A ferromagnet with one antiferromagnetic bond on a strip of five triangles

For spins ½, Dᵢⱼ = 1/4 − Sᵢ·Sⱼ projects a pair on its singlet. Up to which K is the polarized state, of energy 0, a ground state?
  (a) H = D₁₂ + D₁₃ + D₂₃ + D₂₄ + D₃₄ + D₃₅ + D₄₅ + D₄₆ + D₅₆ + D₅₇ − K·D₆₇
  (b) H = D₁₂ + D₁₃ + 2D₂₃ + D₃₄ + 2D₃₅ + D₄₅ + D₄₆ + 2D₅₆ + D₅₇ + D₆₇ − K·D₂₄
  (c) H = D₁₂ + 2D₁₃ + D₂₄ + D₃₄ + D₃₅ + D₄₅ + 2D₄₆ + 2D₅₆ + 2D₅₇ + D₆₇ − K·D₂₃

Bounds are rounded outwards (lower ones down, upper ones up).

(a) By the octopus inequality of Caputo, Liggett and Richthammer, a star of positive couplings obeys Σᵢ JᵢDₖᵢ ≥ Σ JᵢJⱼDᵢⱼ/ΣJ, summed over the pairs of its ends, just as a star of conductances equals a mesh. Remove sites 1, 2, 3, 4 and 5 in turn:
  D₁₂ + D₁₃ ≥ (1/2)D₂₃, making (3/2)D₂₃
  (3/2)D₂₃ + D₂₄ ≥ (3/5)D₃₄, making (8/5)D₃₄
  (8/5)D₃₄ + D₃₅ ≥ (8/13)D₄₅, making (21/13)D₄₅
  (21/13)D₄₅ + D₄₆ ≥ (21/34)D₅₆, making (55/34)D₅₆
  (55/34)D₅₆ + D₅₇ ≥ (55/89)D₆₇
So H ≥ (55/89 − K)D₆₇, whatever the number of flipped spins.

One flipped spin with amplitudes cᵢ has 2⟨ψ|Dᵢⱼ|ψ⟩ = (cᵢ − cⱼ)². Take the network's voltages, in reverse order: c₆ = 89, c₇ = 0,
  c₅ = (55c₆ + 34c₇)/89 = 55
  c₄ = (21c₅ + 13c₆)/34 = 68
  c₃ = (8c₄ + 5c₅)/13 = 63
  c₂ = (3c₃ + 2c₄)/5 = 65
  c₁ = (c₂ + c₃)/2 = 64
Then 2⟨ψ|H|ψ⟩ = 1² + 1² + 2² + 3² + 5² + 8² + 13² + 21² + 34² + 55² − 89²K = 4895 − 7921K. The threshold is exactly K = 55/89 ≈ 0.6180.

Subtracting the mean of c leaves this unchanged, and makes the squared norm 27860 − 404²/7 = 31804/7. At K = 1, then, the ground-state energy is at least 55/89 − 1 = −34/89 ≥ −0.3821 and at most (4895 − 7921)/(2·(31804/7)) ≤ −0.3330. Numerically (uncertified) it is −0.348.

(b) Remove sites 1, 7, 6, 5 and 3 in turn:
  D₁₂ + D₁₃ ≥ (1/2)D₂₃, making (5/2)D₂₃
  D₅₇ + D₆₇ ≥ (1/2)D₅₆, making (5/2)D₅₆
  D₄₆ + (5/2)D₅₆ ≥ (5/7)D₄₅, making (12/7)D₄₅
  2D₃₅ + (12/7)D₄₅ ≥ (12/13)D₃₄, making (25/13)D₃₄
  (5/2)D₂₃ + (25/13)D₃₄ ≥ (25/23)D₂₄
So H ≥ (25/23 − K)D₂₄.

The voltages are c₂ = 23, c₄ = 0,
  c₃ = (13c₂ + 10c₄)/23 = 13
  c₅ = (7c₃ + 6c₄)/13 = 7
  c₆ = (2c₄ + 5c₅)/7 = 5
  c₇ = (c₅ + c₆)/2 = 6
  c₁ = (c₂ + c₃)/2 = 18
Then 2⟨ψ|H|ψ⟩ = 5² + 5² + 2·10² + 13² + 2·6² + 7² + 5² + 2·2² + 1² + 1² − 23²K = 575 − 529K. The threshold is exactly K = 25/23 ≈ 1.0870.

The squared norm becomes 1132 − 72²/7 = 2740/7. At K = 2, then, the ground-state energy is at least 25/23 − 2 = −21/23 ≥ −0.9131 and at most (575 − 1058)/(2·(2740/7)) = −3381/5480 ≤ −0.6169. Numerically it is −0.733.

(c) Remove sites 1, 7, 6, 5 and 4 in turn:
  D₁₂ + 2D₁₃ ≥ (2/3)D₂₃
  2D₅₇ + D₆₇ ≥ (2/3)D₅₆, making (8/3)D₅₆
  2D₄₆ + (8/3)D₅₆ ≥ (8/7)D₄₅, making (15/7)D₄₅
  D₃₅ + (15/7)D₄₅ ≥ (15/22)D₃₄, making (37/22)D₃₄
  D₂₄ + (37/22)D₃₄ ≥ (37/59)D₂₃, making (229/177)D₂₃
So H ≥ (229/177 − K)D₂₃.

The voltages are c₂ = 177, c₃ = 0,
  c₄ = (22c₂ + 37c₃)/59 = 66
  c₅ = (7c₃ + 15c₄)/22 = 45
  c₆ = (3c₄ + 4c₅)/7 = 54
  c₇ = (2c₅ + c₆)/3 = 48
  c₁ = (c₂ + 2c₃)/3 = 59
Then 2⟨ψ|H|ψ⟩ = 118² + 2·59² + 111² + 66² + 45² + 21² + 2·12² + 2·9² + 2·3² + 6² − 177²K = 40533 − 31329K. The threshold is exactly K = 229/177 ≈ 1.2938.

The squared norm becomes 46411 − 449²/7 = 123276/7. At K = 2, then, the ground-state energy is at least 229/177 − 2 = −125/177 ≥ −0.7063 and at most (40533 − 62658)/(2·(123276/7)) ≤ −0.6281. Numerically it is −0.654.